Counting the levels of NH⁷⁺ under −2 at R = 4

An electron in ℝ³ has H = −½Δ − 7/r_A − 1/r_B in atomic units, with A and B fixed 4 apart. How many states, not counting spin, lie below E = −2?

Intervals for energies are rounded outwards (lower ends down, upper ends up). The percentage comes from the printed numbers.

The united atom, of charge 8, has n < 4 there, or 1 + 4 + 9 = 14 states. The classical phase space holds 17.9. None of this is a proof.

With ξ = (r_A+r_B)/4, η = (r_B−r_A)/4 and axial angular momentum ±m, 2r_Ar_B(H + 2) splits into
X = −∂(ξ²−1)∂ + m²/(ξ²−1) + 16(ξ²−1) − 32ξ and Y = −∂(1−η²)∂ + m²/(1−η²) + 16(1−η²) − 24η.
Its positive prefactor keeps the number of negative directions, so each pair of eigenvalues with αᵢ + βⱼ < 0 is one level under −2, whose united-atom name has l = j+m and n = i+l+1. On Laguerre and Legendre series X and Y are diagonal plus squares. Dropping all squares gives αᵢ ≥ 8(2i+m+1) − m²/4 − 44 and βⱼ ≥ l(l+1) − 24. Keeping the squares among the first N and L coefficients raises these floors, and setting the other coefficients to zero gives ceilings. That brackets the number of levels at each m:
N | L | m=0 | m=1 | m=2 | m≥3 | states | time
0 | 0 | 0–23 | 0–16 | 0–10 | 0–7 | 0–89 | 1 ms
2 | 3 | 4–18 | 3–12 | 1–4 | 0–1 | 12–52 | 5 ms
3 | 5 | 6–11 | 3–6 | 1–2 | 0 | 14–27 | 5 ms
4 | 7 | 7 | 3 | 1 | 0 | 15 | 6 ms

Here are the eigenvalues, each certified to a unit in its last place, and the last β with which each α has a negative sum. All of them grow with m, so the first empty m ends the list.
m = 0: α = −27.7, −15.2, 1.5, 21.4, …; β = −14.2, 3.9, 18.3, 25.9, 31.2, …. −27.7 pairs up to 25.9 (1sσ to 4fσ); −15.2 pairs up to 3.9 (2sσ, 3pσ); 1.5 pairs up to −14.2 (3sσ).
m = 1: α = −22.8, −7.8, 10.7, …; β = −4.2, 12.2, 24.3, …. −22.8 pairs up to 12.2 (2pπ, 3dπ); −7.8 pairs up to −4.2 (3pπ).
m = 2: α = −17.5, −0.5, …; β = 6.0, 20.9, …. −17.5 pairs up to 6.0 (3dδ).
m = 3: α = −12.0, …; β = 16.6, …. No sum is negative.
That makes exactly 7 + 2×(3 + 1) = 15 states.

Compared with the united atom, 4fσ has sunk below −2. As 15 > 14, merging the nuclei, which does bound the ground state from below, fails for excited ones. The last level in is 4fσ, in [−2.26, −2.25], and the first out is 4fπ, in [−1.89, −1.88]. Phase space was 19% too high.

At R = 2, X's last terms become 4(ξ²−1) − 16ξ, and Y's 4(1−η²) − 12η.
m = 0: α = −16.9, −10.9, −1.9, 9.8, …; β = −6.4, 3.8, 10.6, 15.5, 22.9, …. −16.9 pairs up to 15.5 (1sσ to 4fσ); −10.9 pairs up to 10.6 (2sσ to 4dσ); −1.9 pairs up to −6.4 (3sσ).
m = 1: α = −15.7, −7.4, 3.1, …; β = −0.5, 8.5, 15.3, 22.9, …. −15.7 pairs up to 15.3 (2pπ to 4fπ); −7.4 pairs up to −0.5 (3pπ).
m = 2: α = −14.0, −4.0, …; β = 6.0, 14.5, …. −14.0 pairs up to 6.0 (3dδ).
m = 3: α = −12.0, …; β = 13.4, …. No sum is negative.
That makes exactly 8 + 2×(4 + 1) = 18 states. From R = 4, the list gains 4fπ and 4dσ.

At R = 8, X's last terms become 64(ξ²−1) − 64ξ, and Y's 64(1−η²) − 48η.
m = 0: α = −51.3, −23.2, 9.2, 45.2, …; β = −30.1, 4.0, 34.1, 59.0, …. −51.3 pairs up to 34.1 (1sσ to 3dσ); −23.2 pairs up to 4.0 (2sσ, 3pσ); 9.2 pairs up to −30.1 (3sσ).
m = 1: α = −38.4, −8.0, 26.4, …; β = −12.1, 20.1, 48.0, …. −38.4 pairs up to 20.1 (2pπ, 3dπ); −8.0 pairs up to −12.1 (3pπ).
m = 2: α = −25.3, 7.3, …; β = 6.0, 36.3, …. −25.3 pairs up to 6.0 (3dδ).
m = 3: α = −12.0, …; β = 24.3, …. No sum is negative.
That makes exactly 6 + 2×(3 + 1) = 14 states. From R = 4, the list loses 4fσ.